A moment bootstrap for the Hubbard model on the decorated triangular lattice at n = 1

Spin-½ electrons move on an infinite two-dimensional lattice with sites A, B, C and D in each cell. Each cell's bonds, with the far end's cell offset in brackets, are A–B, A–C, A–D, B–A(1,0), C–A(0,1), D–A(1,1). Coordination numbers are 6 for A, and 2 for B, C and D.

  H = −Σ_bonds t T_ij + Σ_sites (U/2) q_i²,

with T_ij = Σ_σ (c†_iσ c_jσ + h.c.) and q_i = n_i − 1. Here t = 1 and U = 1. There is n = 1 electron per site, and e is the ground-state energy per site. Which families of operators raise the lower bound on e most?

Bounds on e are rounded outwards (lower ones down, upper ones up). Gaps and percentages come from the rounded bounds.

For any operators O_a, the matrix ⟨O_a† O_b⟩ is positive semidefinite. The expectation values (moments) of a ground state averaged over the symmetries of H, particle–hole included, obey this. So the least energy of all symmetric moments that do, and that have the given density, is a lower bound, which a sum of squares certifies. Sites are named by position, so B10 is site B of cell (1,0). The equations of motion
  [c↑(A11), H] = −[c↑(D00) + c↑(B01) + c↑(C10) + c↑(B11) + c↑(C11) + c↑(D11)] + (n↓(A11) − ½) c↑(A11),
  [c↑(B00), H] = −[c↑(A00) + c↑(A10)] + (n↓(B00) − ½) c↑(B00)
suggest which O to try.

Positive density matrices on single bonds, kept throughout, give e ≥ −2.76040. At that optimum the amplitudes g = ⟨c†_i↑ c_j↑⟩ around site A have Σg² = 6 × 0.4983² ≈ 1.490, above Pauli's limit ⟨n↑⟩(1 − ⟨n↑⟩) = 0.500 × 0.500 ≈ 0.250. Operators are taken from windows: those of radius 0 to 3, counted in bonds, around the site B00 hold 1, 3, 13 and 21 sites. Taking as O every c_i and c†_i in the largest window gives −1.18248. That optimum has Σg² = 6 × 0.2006² ≈ 0.241. The site is empty, spin up, spin down or doubly occupied with probabilities 0.021, 0.479, 0.479 and 0.021, for which Cauchy–Schwarz allows 0.479(√0.021 + √0.021)² ≈ 0.040, so no state has these moments. Adding b_iσ = (2n_i,−σ − 1)c_iσ gives −1.08701. With windows of radius 0, 1, 2 and 3 this bound is −2.76040, −1.91382, −1.10013 and −1.08701.

Upper bounds come from trial states. Uncorrelated sites, filled at random so as to minimize just the on-site terms, have energy 0. A Hartree–Fock state (local spins up to 0.35, a net spin of 0.25 per site) gives e ≤ −1.03778. Separate strips holding 8/9 of the bonds, in matrix-product states of bond dimension 120, give e ≤ −0.96659. A gap is the distance from a lower bound to −1.03778, relative to the energy 1.03778 gained over the uncorrelated sites.

Each round now tries every remaining family and keeps the best. One-site operators fill the window of radius 3, and the others that of radius 2, which has 12 bonds. Here a pair i, j is a bond; a triple i, j, k is any three connected sites; l is two bonds from i; S is the spin. Adjoints and all spin components are included. The 4-site ρ is the density matrix of the sites A00 B00 C00 D00. A ground state also has ⟨[H, O]⟩ = 0, which is tried for number-conserving O of low degree whose equation needs no new moments. Trials above a size limit were skipped. Each entry is the rise of the rounded lower bound, in percent of the distance 0.04923 from −1.08701 to the upper bound, and 0 stands for anything under 0.05.
family | new moments at first | round 1 | round 2 | round 3 | round 4 | round 5
{n_i, n_i², S_i, c†_i c_j} | 150 | 0 | 0 | 0.5 | 0.2 | 0.4
{c_i c_i, c_i c_j} | 53 | 0 | 0 | 0.6 | kept | kept
q_i c_j | 81 | 3.1 | 0.3 | not tried | not tried | not tried
S_i c_j | 100 | 61.7 | kept | kept | kept | kept
c†_i c_j c_j | 81 | 1.7 | 0.3 | not tried | not tried | not tried
S_i S_j | 44 | 0 | 0 | 0 | 0 | 0
{c†_i b_j, b†_i b_j} | 248 | 0 | 0 | 0 | 0 | 0
S_i b_j | 100 | 3.3 | 1.2 | not tried | not tried | not tried
c†_i c_j c_k | 631 | 2.1 | 3.6 | kept | kept | kept
c†_i c_l | 330 | 0 | 0 | 0 | 0 | 0
S_i c_l | 203 | 53.1 | 2.1 | not tried | not tried | not tried
4-site ρ | 244 | 0 | 0.3 | 0.3 | 0.1 | 0.1
⟨[H, O]⟩ = 0 | 0 | 0.4 | 0.2 | 0.6 | 0.7 | kept
Once c†_i c_j c_k is in, the gain from {c_i c_i, c_i c_j} grows from 0% to 0.6%. Most of what S_i c_l offered in round 1 is also supplied by S_i c_j. Most of what q_i c_j offered in round 1 is also supplied by S_i c_j.

In the ladder each row adds to those above it. The last columns are some uncertified means at one optimum. Sums and limits use their unrounded values.
added | moments | largest matrix | seconds for this solve alone | lower bound | gap | q_i² on A | q_i² on B, C and D | T_ij | S_i·S_j | Σg² | its Cauchy–Schwarz limit
bonds only | 8 | 4 | <0.1 | −2.76040 | 166% | 0.458 | 0.458 | 1.993 | −0.406 | 1.490 | 0.248
c_i | 15 | 21 | <0.1 | −1.18248 | 14% | 0.042 | 0.042 | 0.802 | −0.719 | 0.241 | 0.040
b_i | 38 | 42 | <0.1 | −1.08701 | 4.7% | 0.454 | 0.145 | 0.799 | −0.316 | 0.239 | 0.248
S_i c_j | 138 | 66 | 0.1 | −1.05665 | 1.8% | 0.460 | 0.215 | 0.797 | −0.085 | 0.238 | 0.248
c†_i c_j c_k | 1182 | 252 | 9 | −1.05488 | 1.6% | 0.463 | 0.220 | 0.797 | −0.078 | 0.238 | 0.249
{c_i c_i, c_i c_j} | 1199 | 252 | 9 | −1.05457 | 1.6% | 0.464 | 0.220 | 0.797 | −0.078 | 0.238 | 0.249
⟨[H, O]⟩ = 0 | 1199 | 252 | 8 | −1.05425 | 1.6% | 0.463 | 0.224 | 0.797 | −0.079 | 0.238 | 0.249
{n_i, n_i², S_i, c†_i c_j} | 1277 | 252 | 8 | −1.05403 | 1.6% | 0.466 | 0.225 | 0.798 | −0.078 | 0.239 | 0.249
A spin with six neighbours has Σ_j S_i·S_j ≥ −2. In the row 'b_i', site A holds a spin with probability 0.546, which allows −1.092, yet the sum is −1.897. The later rows respect this to 0.01 at that site.

From the bound −1.05403 after round 5, leaving out c_i costs 0.02450; S_i c_j costs 0.01288; b_i costs 0.00852; c†_i c_j c_k costs 0.00251; ⟨[H, O]⟩ = 0 costs 0.00044; {n_i, n_i², S_i, c†_i c_j} costs 0.00022; {c_i c_i, c_i c_j} costs 0.00018.

The gap 0.01625 of the best bound splits among the terms of H by the difference of their uncertified means:
term | coefficient per site | mean in the bound | in the best trial state | part of the gap
q_i² on A | 0.125 | 0.46578 | 0.49650 | 0.00384
q_i² on B, C and D | 0.375 | 0.22506 | 0.25879 | 0.01265
T_ij | −1.5 | 0.79776 | 0.79793 | −0.00026
These approximate parts add up to 0.01623.

Result: −1.05403 ≤ e ≤ −1.03778, a gap of 1.6%.